Bottom of the lowest band, from local energies, in a base-centred orthorhombic lattice with space group Cmc2₁

A particle in the infinite continuum has H = −∇² + V, where

V = 4 C₁ + 6 C₂ − 3 C₃
C₁ = cos x cos y
C₂ = cos x sin y sin z
C₃ = sin 2y cos z

The coordinates are the phases bᵢ·r of the conventional cell's reciprocal basis, so ∇² = ∂x² + 1.5∂y² + 2∂z², with energies in units of ħ²b₁²/2m. Reciprocal vectors G = (h, j, l) have integer entries with h + j even, and |G|² = h² + 1.5j² + 2l². Bound the least energy E₀, which is measured from V's mean.

Bounds are rounded outwards (lower ones down, upper ones up). Percentages come from the printed numbers.

Term by term V ≥ −(4×1 + 6×1 + 3×1) = −13, and subdividing the cell proves V ≥ v = −8.05. To improve on E₀ ≥ −8.05, write H = (∇ + ∇S)†·(∇ + ∇S) + ε, with S real and periodic. Here ε = V + ∇²S − |∇S|² is the local energy of exp(−S). The first term is nonnegative and annihilates exp(−S), so min ε ≤ E₀ ≤ max ε (Barta).

Build S from C₁, C₂ and C₃. Each symmetrized wave C below has −∇²C = tC, so its coefficient in ∇Cᵢ·∇Cⱼ is that in CᵢCⱼ times (tᵢ + tⱼ − t)/2.

wave | t | size at most
C₁ | 2.5 | 1
C₂ | 4.5 | 1
C₃ | 8 | 1
C₄ = cos 2x | 4 | 1
C₅ = cos x sin y cos z | 4.5 | 1
C₆ = cos 2y | 6 | 1
C₇ = sin 2y sin z | 8 | 1
C₈ = cos 2z | 8 | 1
C₉ = cos 2x cos 2y | 10 | 1
C₁₀ = cos x cos y sin 2z | 10.5 | 1
C₁₁ = cos 2x sin 2y sin z | 12 | 1
C₁₂ = cos 2x cos 2z | 12 | 1
C₁₃ = cos 2y cos 2z | 14 | 1
C₁₄ = cos x sin 3y cos z | 16.5 | 1
C₁₅ = cos 2x cos 2y cos 2z | 18 | 1
C₁₆ = cos x cos 3y sin 2z | 22.5 | 1
C₁₇ = cos 4y | 24 | 1
C₁₈ = cos 4y cos 2z | 32 | 1

C₁² = 1/4 + (1/4) C₄ + (1/4) C₆ + (1/4) C₉, so |∇C₁|² = 5/8 + (1/8) C₄ − (1/8) C₆ − (5/8) C₉
C₁C₂ = (1/4) C₇ + (1/4) C₁₁, so ∇C₁·∇C₂ = −(1/8) C₇ − (5/8) C₁₁
C₁C₃ = (1/2) C₅ + (1/2) C₁₄, so ∇C₁·∇C₃ = (3/2) C₅ − (3/2) C₁₄
C₂² = 1/8 + (1/8) C₄ − (1/8) C₆ − (1/8) C₈ − (1/8) C₉ − (1/8) C₁₂ + (1/8) C₁₃ + (1/8) C₁₅, so |∇C₂|² = 9/16 + (5/16) C₄ − (3/16) C₆ − (1/16) C₈ + (1/16) C₉ + (3/16) C₁₂ − (5/16) C₁₃ − (9/16) C₁₅
C₂C₃ = (1/4) C₁₀ − (1/4) C₁₆, so ∇C₂·∇C₃ = (1/4) C₁₀ + (5/4) C₁₆
C₃² = 1/4 + (1/4) C₈ − (1/4) C₁₇ − (1/4) C₁₈, so |∇C₃|² = 2 + C₈ + C₁₇ + 2 C₁₈

For S = s₁C₁ + s₂C₂ + s₃C₃, ε has mean −0.625 s₁² − 0.5625 s₂² − 2 s₃², and its terms include C₁ times 4 − 2.5 s₁, C₂ times 6 − 4.5 s₂ and C₃ times −3 − 8 s₃.

The coefficients 1.6, 4/3 and −0.375 would make ∇²S cancel V. Tuned for a term-by-term estimate, S = 0.8 C₂ − 0.37 C₃ gives
ε = −0.6338 + 4 C₁ + 2.4 C₂ − 0.04 C₃ − 0.2 C₄ + 0.12 C₆ − 0.0969 C₈ − 0.04 C₉ + 0.148 C₁₀ − 0.12 C₁₂ + 0.2 C₁₃ + 0.36 C₁₅ + 0.74 C₁₆ − 0.1369 C₁₇ − 0.2738 C₁₈.
The waves add up to at most 8.876 in size, so E₀ ≥ −9.51, which is no better than v.

Tuned for the true minimum, S = 0.57 C₁ + 0.74 C₂ − 0.28 C₃ gives
ε = −0.6678875 + 2.575 C₁ + 2.67 C₂ − 0.76 C₃ − 0.2117375 C₄ + 0.4788 C₅ + 0.1432875 C₆ + 0.10545 C₇ − 0.044175 C₈ + 0.1688375 C₉ + 0.1036 C₁₀ + 0.52725 C₁₁ − 0.102675 C₁₂ + 0.171125 C₁₃ − 0.4788 C₁₄ + 0.308025 C₁₅ + 0.518 C₁₆ − 0.0784 C₁₇ − 0.1568 C₁₈.
Subdivision proves −4.05 ≤ ε ≤ 3.9 everywhere.

Since min ε is concave in S, it can be maximized numerically, and then proved by subdivision. The listed waves join S in order of their terms' sizes in the last ε above. The shortfall is measured from the upper end of −2.396 ≤ E₀ ≤ −2.395, which Ritz's method and a Schur complement give in 499 fully symmetric functions (the ground state is positive, so it has that symmetry).

waves in S | rounded coefficients of C₁, C₂, C₃ | E₀ ≥ | relative shortfall | time
C₁, C₂ and C₃ | 0.57, 0.74, −0.28 | −4.05 | 69% | 82 ms
+ C₁₁, C₁₆ | 0.47, 0.75, −0.33 | −4.01 | 67% | 0.3 s
+ C₅, C₁₄, C₁₅ | 0.80, 0.94, −0.28 | −3.30 | 38% | 0.6 s
+ C₄, C₆, C₉, C₁₃, C₁₈ | 0.98, 0.97, −0.27 | −2.95 | 23% | 0.9 s
+ C₇, C₈, C₁₀, C₁₂, C₁₇ | 0.97, 0.99, −0.27 | −2.80 | 17% | 0.8 s
+ 18 more from the previous row's ε | 1.1, 1.0, −0.30 | −2.61 | 9.0% | 1.3 s

Add one wave to C₁, C₂ and C₃ and optimize again, for six of the 15 others. C₄ with a rounded coefficient of −0.13 gives E₀ ≥ −3.59 (removing 28% of the shortfall), C₅ with 0.16 gives −3.58 (28%), C₁₄ with −0.040 gives −3.81 (15%) and C₁₅ with 0.035 gives −3.82 (14%). C₁₁ and C₁₆ each remove little or nothing.

Second-order perturbation theory gives −4²×(1/4)/2.5 − 6²×(1/8)/4.5 − 3²×(1/4)/8 ≈ −2.881, which is provably too low, by about 20% of |E₀|.